Driven Jaynes–Cummings model with a Stark term and a Kerr term: third level of a sector

A doublet (σz = ±1, σ₊ = σ₋† = |↑⟩⟨↓|) couples to an untruncated oscillator a. In units of a's quantum,
H = a†a + 0.25σz − 0.25σz a†a + 0.2a†²a² + 0.8(aσ₊ + a†σ₋) + 0.25(σ₊ + σ₋).
Enclose the third-lowest eigenvalue E among the states that H connects to |0,↓⟩ (no quanta).

Bounds are rounded outwards (lower ones down, upper ones up). Gaps come from the printed numbers.

aσ₊ annihilates |0,↓⟩, and σ₊ and a†σ₋ alternately generate |0,↓⟩, |0,↑⟩, |1,↓⟩, |1,↑⟩, |2,↓⟩, …. In this chain d(n) = ⟨n|H|n⟩ and β(n) = ⟨n−1|H|n⟩², counting sites from 0.
|j,↓⟩: d(2j) = j − 0.25 + 0.25j + 0.2j(j−1) = 0.2j² + 1.05j − 0.25, β(2j) = 0.64j.
|j,↑⟩: d(2j+1) = j + 0.25 − 0.25j + 0.2j(j−1) = 0.2j² + 0.55j + 0.25, β(2j+1) = 0.0625.
Thus d = −0.25, 0.25, 1, 1, 2.65, 2.15, 4.7, 3.7, … and β = 0, 0.0625, 0.64, 0.0625, 1.28, 0.0625, 1.92, 0.0625, ….

For any weight q > 0, a link can lower the energy by at most qψ(n)² + (β/q)ψ(n−1)², by a completed square. So H ≥ diag R, with R(n) = d(n) − q(n) − β(n+1)/q(n+1) and q(0) = 0. For the tail, q(2j) = j and q(2j+1) = 1 give
R(2j) = 0.2j² + 1.05j − 0.25 − j − 0.0625 = 0.2j² + 0.05j − 0.3125,
R(2j+1) = 0.2j² + 0.55j + 0.25 − 1 − 0.64 = 0.2j² + 0.55j − 1.39.
Beyond site 6, R(n) ≥ R(7) = 2.06 ≥ x = 0.409, so there the pivots of H − x, eliminated inwards by p(n) = d(n) − x − β(n+1)/p(n+1), are at least q(n). From q(7) = 1, rounding down:
p(6): 4.291 − 0.0625/1 → 4.228
p(5): 1.741 − 1.92/4.228 → 1.286
p(4): 2.241 − 0.0625/1.286 → 2.192
p(3): 0.591 − 1.28/2.192 → 0.007
p(2): 0.591 − 0.0625/0.007 → −8.338
p(1): −0.159 + 0.64/8.338 → −0.083
p(0): −0.659 + 0.0625/0.083 → 0.094
With two negative pivots, Sylvester's law of inertia allows at most two levels below x, so E ≥ 0.409.

Cutting the chain after site 6 can only raise each level (Ritz). At x = 0.411, rounding up:
p(6): 4.289 → 4.289
p(5): 1.739 − 1.92/4.289 → 1.292
p(4): 2.239 − 0.0625/1.292 → 2.191
p(3): 0.589 − 1.28/2.191 → 0.005
p(2): 0.589 − 0.0625/0.005 → −11.911
p(1): −0.161 + 0.64/11.911 → −0.107
p(0): −0.661 + 0.0625/0.107 → −0.076
Three are negative, so E < 0.411.

Likewise, with more digits and enough sites to converge, for levels 1 to 4:
level | uncoupled | lower | upper
1 | −0.25 | −0.4769 | −0.4768
2 | 0.25 | −0.0690 | −0.0689
3 | 1 | 0.4099 | 0.4100
4 | 1 | 1.5024 | 1.5025
Levels 1 and 2 stay at least 0.407 apart.

Levels 2 to 4 have the mean spacing D ≈ 0.786. Each row is a separate certificate, whose pivots keep more digits than the worked ones.
last site kept | lower (pivots) | upper (chain cut there) | gap/D | time
2 | −0.64 (tail) | 1.52 | 2.7 | 4 ms
3 | 0.35 | 0.95 | 0.76 | 4 ms
4 | 0.407 | 0.420 | 0.017 | 3 ms
5 | 0.4083 | 0.4124 | 0.0052 | 2 ms
7 | 0.4099442 | 0.4099478 | 4.6e-6 | 3 ms
8 | 0.409945840 | 0.409945861 | 2.7e-8 | 3 ms
(tail): set by the least R further out.

The uncertified eigenvector's largest weights are 72.6% on |1,↑⟩, 19.3% on |2,↓⟩ and 6.3% on |0,↑⟩, with ⟨a†a⟩ ≈ 1.13 and ⟨σz⟩ ≈ 0.593.